Lower bounds from smaller clusters, for charges (+3, +2, −2, −2) of masses (5, 1.5, 1, 1)

Four point charges move in continuous three-dimensional space, with H = Σ pᵢ²/2mᵢ + Σᵢ<ⱼ qᵢqⱼ/rᵢⱼ and ħ = 1. Particles 1 to 4 have charges +3, +2, −2, −2 and masses 5, 1.5, 1, 1. E is the bottom of the spectrum, at zero total momentum, with identical particles symmetric in space. Labels such as 13 name groups of particles. Bound E by splitting H.

Bounds are rounded outwards (lower ones down, upper ones up). Gaps, and percentages of them, come from the printed numbers.

If H is split into pieces, E is at least the sum of their ground energies. An attraction −g/r with kinetic energy νk²/2, where the momentum k is conjugate to the separation, has the ground energy −g²/(2ν). An isolated pair has ν = 1/mᵢ + 1/mⱼ:
attracting pairs | g | ν | energy alone
13, 14 | 6 | 1.2 | −15
23, 24 | 4 | 5/3 | −4.8

Drop the repulsions (12, 34) and divide each particle's kinetic energy equally among its attractions. Rounded down, the pairs get ν₁₃ = ν₁₄ = 0.6; ν₂₃ = ν₂₄ = 5/6, so E ≥ −½[2 × 36/0.6 + 2 × 16/(5/6)] = −79.200. Better, particle 1 gives 0.5 to 13 and 0.5 to 14; 2 gives 0.5 to 23 and 0.5 to 24; 3 gives 0.76 to 13 and 0.24 to 23; 4 gives 0.76 to 14 and 0.24 to 24. Then ν₁₃ = ν₁₄ = 0.86; ν₂₃ = ν₂₄ = 0.5733, and E ≥ −½[2 × 36/0.86 + 2 × 16/0.5733] ≥ −69.770.

At zero total momentum p₁ can be eliminated, and any combination Σcₙpₙ with cⱼ − cᵢ = 1 (and c₁ = 0) is conjugate to the separation of i and j. A semidefinite program picks
k₁₃ = 0.31p₂ + p₃ + 0.132p₄, ν₁₃ = 1.031
k₁₄ = 0.31p₂ + 0.132p₃ + p₄, ν₁₄ = 1.031
k₂₃ = −0.606p₂ + 0.394p₃ − 0.101p₄, ν₂₃ = 0.91
k₂₄ = −0.606p₂ − 0.101p₃ + 0.394p₄, ν₂₄ = 0.91
To three decimals, Σνk² is 0.867p₂² + 1.2p₃² + 1.2p₄² + 0.4p₂·p₃ + 0.4p₂·p₄ + 0.4p₃·p₄, and twice the kinetic energy is 0.867p₂² + 1.2p₃² + 1.2p₄² + 0.4p₂·p₃ + 0.4p₂·p₄ + 0.4p₃·p₄. Unrounded, the latter minus the former is positive semidefinite. So E ≥ −½[2 × 36/1.031 + 2 × 16/0.91] ≥ −52.500.

A triple can also keep part of a repulsion. Each takes a positive part of the kinetic form, which fixes its three ν (rounded here, with their shares of the isolated values; the rest of each is spent in triples that lack that pair). Its energy is at least inf (hφ)/φ for its Hamiltonian h and any φ > 0 (Barta). Here log φ is a polynomial of 255 terms in compactified distances, and Bernstein expansions verify the infimum. With optimized shares:
134: potential −3.78/r₁₃ − 3.78/r₁₄ + 4/r₃₄, with ν₁₃ = 0.6659 (55%), ν₁₄ = 0.6659 (55%), ν₃₄ = 0.6929 (35%). Its pair 13 alone would have −10.73, and the triple is above −10.9761.
123 (and likewise 124): potential −2.22/r₁₃ − 4/r₂₃ + 3/r₁₂, with ν₁₃ = 0.5237 (44%), ν₂₃ = 1.3008 (78%), ν₁₂ = 0.2693 (31%). Its pair 23 alone would have −6.150, and the triple is above −6.1897.
No attraction goes to 234. So E ≥ −10.9761 − 2 × 6.1897 ≥ −23.356.

From above, 200 correlated Gaussians give E ≤ −21.589, in ball arithmetic. Relative to that energy:
pieces | E ≥ | gap | seconds
pairs, equal shares | −79.200 | 267% | –
pairs, tuned shares | −69.770 | 223% | –
pairs, mixed momenta | −52.500 | 143% | 0.03
triples | −23.356 | 8.2% | 39
Thus −23.356 ≤ E ≤ −21.589, from the row for triples. Triples close 94% of the gap that pairs leave.

The rest is uncertified. The triples' own trial energies add up to −23.165, so up to about 11% of their gap comes from bounding them, and the rest from the splitting. With the repulsions dropped, the best triples would give about −50.9. In the Gaussian state the repulsion is 8.64 (12) and 8.44 (34), or 55% of the pairs' gap of 30.911. Each triple's mean in that state exceeds its bound. The last column is the loss, relative to |E|, of the best splitting without that triple and its copies.
triple | mean | excess, over all copies | loss without it
134 | −10.2152 | 0.7609 | 36%
123 (×2) | −5.6871 | 1.0052 | 70%

The relaxations' optimal ⟨1/r⟩, beside the Gaussian state's:
pairs | coupling | pairs' optimum | triples' optimum | Gaussians
12 | +6 | dropped | 1.5 | 1.44
13, 14 | −6 | 5.82 | 3.7 | 3.88
23, 24 | −4 | 4.40 | 2.1 | 1.71
34 | +4 | dropped | 1.6 | 2.11